A two-dimensional donor in a disc with a magnetic field and a Robin wall: Temple and Lehmann bounds

In effective atomic units, H = ½(−i∇ + A)² − 2/r acts in the 2D continuum region r < 1.5, with ∂ψ/∂r = −0.25ψ at r = 1.5. The vector potential A_φ = r describes a uniform field B = 2. States go as e^(imφ). Enclose E, the lowest level with m = 0. Levels are counted within that sector.

Bounds, including intermediate ones, are rounded outwards (lower ones down, upper ones up). Gaps and percentages come from the printed numbers.

If E < ρ ≤ E₂, the second level, then (H − E)(H − ρ) ≥ 0. That gives Temple's E ≥ ⟨H⟩ − variance/(ρ − ⟨H⟩) whenever ⟨H⟩ < ρ. Here ½(m/r + A_φ)² = ½r². A polynomial with one node whose local energy Hψ/ψ is proved to exceed −0.4 shows that E₂ does too. Take ρ = −0.4.

Put r = 1.5x and write the radial function as f(x). On 0 < x < 1,
  Hf = [−16x f″ − 16f′ − (96 − 81x³)f]/(72x).
The measure is x dx, and f needs f′(1) = −(3/8)f(1). In two dimensions ⟨H²⟩ diverges without the cusp f′(0) = −6f(0), so that is imposed too. The first four basis functions are
  f₁ = 19 − 114x + 63x²,  Hf₁ = 96 − 84x + (171/8)x² − (513/4)x³ + (567/8)x⁴
  f₂ = 27x² − 19x³,  Hf₂ = −24 + 2x + (76/3)x² + (243/8)x⁴ − (171/8)x⁵
  f₃ = 35x³ − 27x⁴,  Hf₃ = −70x + (148/3)x² + 36x³ + (315/8)x⁵ − (243/8)x⁶
  f₄ = 43x⁴ − 35x⁵,  Hf₄ = −(1376/9)x² + (1234/9)x³ + (140/3)x⁴ + (387/8)x⁶ − (315/8)x⁷
i, j | ⟨fᵢ, fⱼ⟩ | ⟨fᵢ, Hfⱼ⟩ | ⟨Hfᵢ, Hfⱼ⟩
1, 1 | 3727/10 | −50657/320 | 6693501/8960
1, 2 | −1721/20 | 74509/2240 | −45952163/197120
2, 2 | 1123/56 | −41779/6720 | 199058039/2661120
1, 3 | −4223/56 | 5329/320 | −21336373/98560
2, 3 | 71/4 | −10303/9240 | ≈74.5766092
3, 3 | 641/40 | 4429/1056 | ≈89.9105693
1, 4 | −11213/168 | 23379/3520 | ≈−213.879853
2, 4 | 1141/72 | 643847/332640 | ≈77.8713842
3, 4 | 7193/495 | 468053/61776 | ≈106.403686
4, 4 | 8809/660 | 4251407/370656 | 576670799/4193280

Alone, f₁ has ⟨H⟩ = −50657/119264 ≈ −0.42475 and variance 1.8240. Subtracting 1.8240/0.02475 ≈ 73.7 gives E ≥ −74.2.
The 2×2 secular equation 1446144ε² − 4855508ε − 2548451 = 0 has roots −0.46144 and 3.8190 (rounded up), so E ≤ −0.46144. Lehmann's vector, which maximizes the Temple bound, is near
  f = 2f₁ + 5f₂ = 38 − 228x + 261x² − 95x³,
  Hf = 72 − 158x + (2033/12)x² − (513/2)x³ + (2349/8)x⁴ − (855/8)x⁵,
with ⟨H⟩ ≈ −0.45505 and variance 0.51534. Subtracting 0.51534/0.05505 ≈ 9.36 gives E ≥ −9.82.
The 3×3 secular equation ε³ + 1.56043ε² − 41.9118ε − 16.7044 ≈ 0 has roots −7.1185, −0.39423 and 5.9524 (rounded up), so E ≤ −7.1185. Lehmann's vector is near
  f = f₁ + f₂ + f₃ = 19 − 114x + 90x² + 16x³ − 27x⁴,
  Hf = 72 − 152x + (2305/24)x² − (369/4)x³ + (405/4)x⁴ + 18x⁵ − (243/8)x⁶,
with ⟨H⟩ ≈ −0.51686 and variance 1.06538. Subtracting 1.06538/0.11686 ≈ 9.12 gives E ≥ −9.64.
The 4×4 secular equation ε⁴ − 15.8888ε³ − 94.9809ε² + 783.357ε + 323.065 ≈ 0 has roots −7.9240, −0.39479, 5.5287 and 18.679 (rounded up), so E ≤ −7.9240. Lehmann's vector is near
  f = 8f₁ + 74f₂ − 61f₃ + 20f₄ = 152 − 912x + 2502x² − 3541x³ + 2507x⁴ − 700x⁵,
  Hf = −1008 + 3746x − (36193/9)x² − (4318/9)x³ + (44977/12)x⁴ − (31869/8)x⁵ + (22563/8)x⁶ − (1575/2)x⁷,
with ⟨H⟩ ≈ −7.1640 and variance 6.402. Subtracting 6.402/6.764 ≈ 0.9465 gives E ≥ −8.111.

More polynomials close the gap, which is given relative to Δ = E₂ − E ≈ 7.56:
functions | Ritz upper | Temple with Ritz's vector | Lehmann lower | gap/Δ | seconds
1 | 0 | −75 | −75 | 9.9 | 0.002
2 | −0.4 | −12.8 | −9.7 | 1.2 | 0.003
3 | −7.1 | −10.3 | −9.6 | 0.33 | 0.004
4 | −7.92 | −8.12 | −8.10 | 0.024 | 0.005
6 | −7.95540 | −7.95608 | −7.95602 | 8.2e-5 | 0.008
8 | −7.95544789 | −7.95544901 | −7.95544882 | 1.2e-7 | 0.01
11 | −7.955447931483 | −7.955447931504 | −7.955447931498 | 2.0e-12 | 0.02

At ρ = −0.4, raising the lower bound from −8.10 to −7.955447931498 closes 80% of the 4-function gap.

Local-energy bounds on the lowest level at five values of m:
m | lower | upper
1 | 0.4427 | 0.4428
0 | −7.9555 | −7.9554
−1 | −1.5573 | −1.5572
−2 | −0.7295 | −0.7294
−3 | 0.3444 | 0.3445
So E lies below every level of m = 1, −1, −2 and −3.